Heat-bath dynamics of the Blume–Emery–Griffiths chain

Each site of an infinite chain has a spin +, 0 or −. A configuration's weight has a factor 3 for each bond ++ or −−, 1/2 for each bond +− or −+ and 1/2 for each spin 0. At rate 1 each site is redrawn given all the others. Bound the generator's gap Δ in equilibrium.

All bounds are rounded outwards (lower ones down, upper ones up). The percentage width comes from the printed bounds, as does the percentage after “at least”, which is rounded down.

Minus the generator is H = Σhᵢ, with projectors hᵢ = 1 − (conditional average over site i). In each context, with a dot for that site, the odds of +:0:− are
36:2:1 in +·+
6:1:1 in +·0 0·+
3:1:3 in +·− −·+
2:1:2 in 0·0
1:1:6 in 0·− −·0
1:2:36 in −·−

Path coupling gives Δ ≥ κ if a one-site difference between two copies always heals faster, by κ, than it spreads. The difference heals at rate 1, and spreads at the total variation by which it shifts a neighbour's law. When the site beyond is +, 0, −, that is:
difference | either side | worst total
+/0 | 9/52, 7/20, 9/28 | 7/10
+/− | 45/91, 5/8, 45/91 | 5/4
0/− | 9/28, 7/20, 9/52 | 7/10
So κ = 1 − 5/4 = −1/4, which fails.

H² is H plus anticommutators, and only nearby ones can be negative. They obey {hᵢ,hⱼ} ≥ −c(hᵢ + hⱼ), with c the largest canonical correlation below 1 between the two sites, given the rest. The leading cases, one for each nonzero value:
context | joint weights | c²
+··+ | [[108,6,3], [6,1,1], [3,1,3]] | (10816x − 25)(49x − 9) = 0, x = 9/49
+··0 | [[36,6,6], [2,1,2], [1,1,6]] | 698880x² − 197464x + 675 = 0, x = 0.279
+··− | [[36,12,36], [2,2,12], [1,2,36]] | 0.216
0··0 | [[12,2,2], [2,1,2], [2,2,12]] | (1600x − 9)(64x − 25) = 0, x = 25/64
So c ≤ 5/8: H² ≥ (1 − 2c)H has coefficient −1/4 and fails.

The transfer matrix on +, 0, − is [[6,1,1], [2,1,2], [1,1,6]]/2. From (2x − 5)(4x² − 16x + 3) = 0 its top eigenvalue is (4 + √13)/2, with left vector (1, 0.3028, 1) and right (1, 0.6056, 1). Unrounded, these give P(++) = 0.3613, P(+0) = 0.0365, P(+−) = 0.0602, P(0+) = 0.0365, P(00) = 0.0110, P(0−) = 0.0365, P(−+) = 0.0602, P(−0) = 0.0365, P(−−) = 0.3613.

Upper bounds. A test function Σₓe^(ikx)uₓ gives Δ ≤ f/S, its Dirichlet form over its variance, per site. Below, [w] is 1 where the string w occurs and 0 elsewhere. For u = spin at k = 0, f sums probability × rate × |change|² over one direction of each move that contributes: +(0→+)+ 0.01584 × 12/13 × 1; +(0→+)0 0.004795 × 3/4 × 1; +(0→+)− 0.01584 × 3/7 × 1; +(−→+)+ 0.007918 × 12/13 × 4; +(−→+)0 0.004795 × 3/4 × 4; +(−→+)− 0.04751 × 3/7 × 4; +(−→0)+ 0.007918 × 2/39 × 1; +(−→0)0 0.004795 × 1/8 × 1; +(−→0)− 0.04751 × 1/7 × 1; 0(0→+)+ 0.004795 × 3/4 × 1; 0(0→+)0 0.001452 × 2/5 × 1; 0(0→+)− 0.004795 × 1/8 × 1; 0(−→+)+ 0.004795 × 3/4 × 4; 0(−→+)0 0.002903 × 2/5 × 4; 0(−→+)− 0.02877 × 1/8 × 4; 0(−→0)+ 0.004795 × 1/8 × 1; 0(−→0)0 0.002903 × 1/5 × 1; 0(−→0)− 0.02877 × 1/8 × 1; −(0→+)+ 0.01584 × 3/7 × 1; −(0→+)0 0.004795 × 1/8 × 1; −(0→+)− 0.01584 × 1/39 × 1; −(−→+)+ 0.04751 × 3/7 × 4; −(−→+)0 0.02877 × 1/8 × 4; −(−→+)− 0.2850 × 1/39 × 4; −(−→0)+ 0.04751 × 1/7 × 1; −(−→0)0 0.02877 × 1/8 × 1; −(−→0)− 0.2850 × 2/39 × 1. S is the Fourier sum of the covariances at all distances, and both come from unrounded values. The best few distinct bounds from each length of string, with k the best multiple of π/2 or π/3 for each u:
u | mean | covariance at distance 0, 1, … | k | S | f | Δ ≤
spin | 0 | 0.916, 0.602, 0.396 | 0 | 4.432 | 0.3587 | 0.0810
[+] | 0.458 | 0.248, 0.152, 0.0990 | 0 | 1.1293 | 0.10845 | 0.0961
[0] | 0.0840 | 0.0769, 0.00399, 0.000207 | 0 | 0.0853 | 0.0751 | 0.881
[+] − [0] | 0.374 | 0.402, 0.160, 0.0994 | 0 | 1.30 | 0.259 | 0.200
[++] | 0.361 | 0.231, 0.154, 0.0943 | 0 | 1.09 | 0.156 | 0.144
[+−] | 0.0602 | 0.0566, −0.00363, −0.00259 | π/3 | 0.058516 | 0.057755 | 0.987
[+++] | 0.285 | 0.204, 0.144, 0.0961 | 0 | 1.02 | 0.207 | 0.203
[++−] | 0.0475 | 0.0453, −0.00226, −0.00226 | π/3 | 0.0480 | 0.0501 | 1.05
Optimizing u on 2, 3, 4, 5 sites (6, 18, 54, 162 parameters, 0.1 s) gives Δ ≤ 0.0806, 0.0800, 0.0800, 0.0800 at k = 0.

Lower bounds. Let εₘ be the least nonzero level of m consecutive terms with the worst fixed boundary. Terms more than 1 apart commute, so their products are ≥ 0, and ‖h‖ ≤ 1. Squaring the block and adding its translates, as Knabe did, then gives Δ ≥ (mεₘ − 1)/(m − 1), which no length below makes positive. Gosset and Mozgunov's weights j(m + 1 − j) on the terms give (35/32)(ε₅ − 1/7) at m = 5. A semidefinite program also finds a γ for which H² − γH splits into positive m-term pieces and positive distant products, so Δ ≥ γ.
m | largest matrix | εₘ ≥ | that boundary | Gosset–Mozgunov | unknowns in the program | γ | seconds
2 | 9 | 3/8 | 0…0 | none | 27 | 0.0545 | 0.04
3 | 27 | 0.2339 | 0…0 | none | 324 | 0.0740 | 0.1
4 | 81 | 0.1791 | 0…0 | none | 3159 | 0.0781 | 9
5 | 243 | 0.1508 | 0…0 | 0.00868 | – | not run | 0.3

So 0.0781 ≤ Δ ≤ 0.0800, a width of 2.4% of the upper bound. The level ε₅ exceeds Δ by at least 88%.